IMS localization for one electron and a row of nuclei

(a) One electron has H = −∇² − Σ2Zᵢ/rᵢ in Rydberg units, with fixed charges Z = (3, 3, 1, 1) on a line at x = (0, 3, 6, 12). Enclose its lowest energy E₀, without the nuclei's repulsion.
(b) As in (a), with x = (0, 4, 8, 16).
(c) As in (a), with x = (0, 16, 32, 64).

Bounds are rounded outwards (lower ones down, upper ones up), and each ramp's cost is rounded up. Percentage gaps come from the rounded numbers as printed.

(a) Sharing the kinetic energy in proportion to the charges gives the united atom's energy. The united atom gives E₀ ≥ −(3 + 3 + 1 + 1)² = −64. To use the distances, write H = ΣJHJ − Σ|∇J|² for cut-offs J on overlapping slabs, with ΣJ² = 1. A cosine ramp of width w costs π²/(4w²) < 5/(2w²), and a slab pays for its narrower ramp. With the kinetic energy a slab's own nucleus gives at least −Z², and each other one at least −2Z over its distance from the slab.

With the ramps on [1, 2], [7/2, 9/2] and [19/2, 21/2], the slabs give
  around x = 0: −9 − 6 − 1/2 − 1/5 − 5/2 = −91/5 = −18.2
  around x = 3: −9 − 6 − 4/3 − 4/15 − 5/2 = −191/10 = −19.1
  around x = 6: −1 − 12/7 − 12 − 4/3 − 5/2 = −779/42 > −18.6
  around x = 12: −1 − 12/19 − 12/13 − 4/7 − 5/2 = −19455/3458 > −5.7
and E₀ is at least the least of these.

The 1s state of charge Z has ⟨1/r⟩ = 1/R − (1/R + Z)e^(−2ZR) about a point at distance R. The 1s state at x = 3 gives E₀ ≤ −9 − 2 + 20e^(−18) − 2/3 + 20e^(−18)/3 − 2/9 + 56e^(−54)/9 < −11.8.

So −19.1 ≤ E₀ ≤ −11.8, a gap of 62% of the upper bound's size.

(b) The united atom gives E₀ ≥ −(3 + 3 + 1 + 1)² = −64.

With the ramps on [3/2, 11/4], [19/4, 6] and [13, 57/4], the slabs give
  around x = 0: −9 − 24/5 − 8/21 − 8/53 − 8/5 = −88661/5565 > −16.0
  around x = 4: −9 − 4 − 1 − 1/5 − 8/5 = −79/5 = −15.8
  around x = 8: −1 − 24/19 − 8 − 8/7 − 8/5 = −8649/665 > −13.1
  around x = 16: −1 − 6/13 − 2/3 − 2/5 − 8/5 = −161/39 > −4.2
and E₀ is at least the least of these.

The 1s state at x = 4 gives E₀ ≤ −9 − 3/2 + 39e^(−24)/2 − 1/2 + 13e^(−24)/2 − 1/6 + 37e^(−72)/6 < −11.1.

So −16.0 ≤ E₀ ≤ −11.1, a gap of 44% of the upper bound's size.

(c) The united atom gives E₀ ≥ −(3 + 3 + 1 + 1)² = −64.

With the ramps on [6, 10], [17, 21] and [36, 50], the slabs give
  around x = 0: −9 − 1 − 1/11 − 1/27 − 5/32 = −97741/9504 > −10.29
  around x = 16: −9 − 1 − 2/11 − 2/43 − 5/32 > −10.39
  around x = 32: −1 − 6/17 − 6 − 1/7 − 5/32 = −29139/3808 > −7.66
  around x = 64: −1 − 1/6 − 3/10 − 1/2 − 5/392 = −11639/5880 > −1.98
and E₀ is at least the least of these.

The 1s state at x = 16 gives E₀ ≤ −9 − 3/8 + 147e^(−96)/8 − 1/8 + 49e^(−96)/8 − 1/24 + 145e^(−288)/24 < −9.54.

So −10.39 ≤ E₀ ≤ −9.54, a gap of 8.9% of the upper bound's size.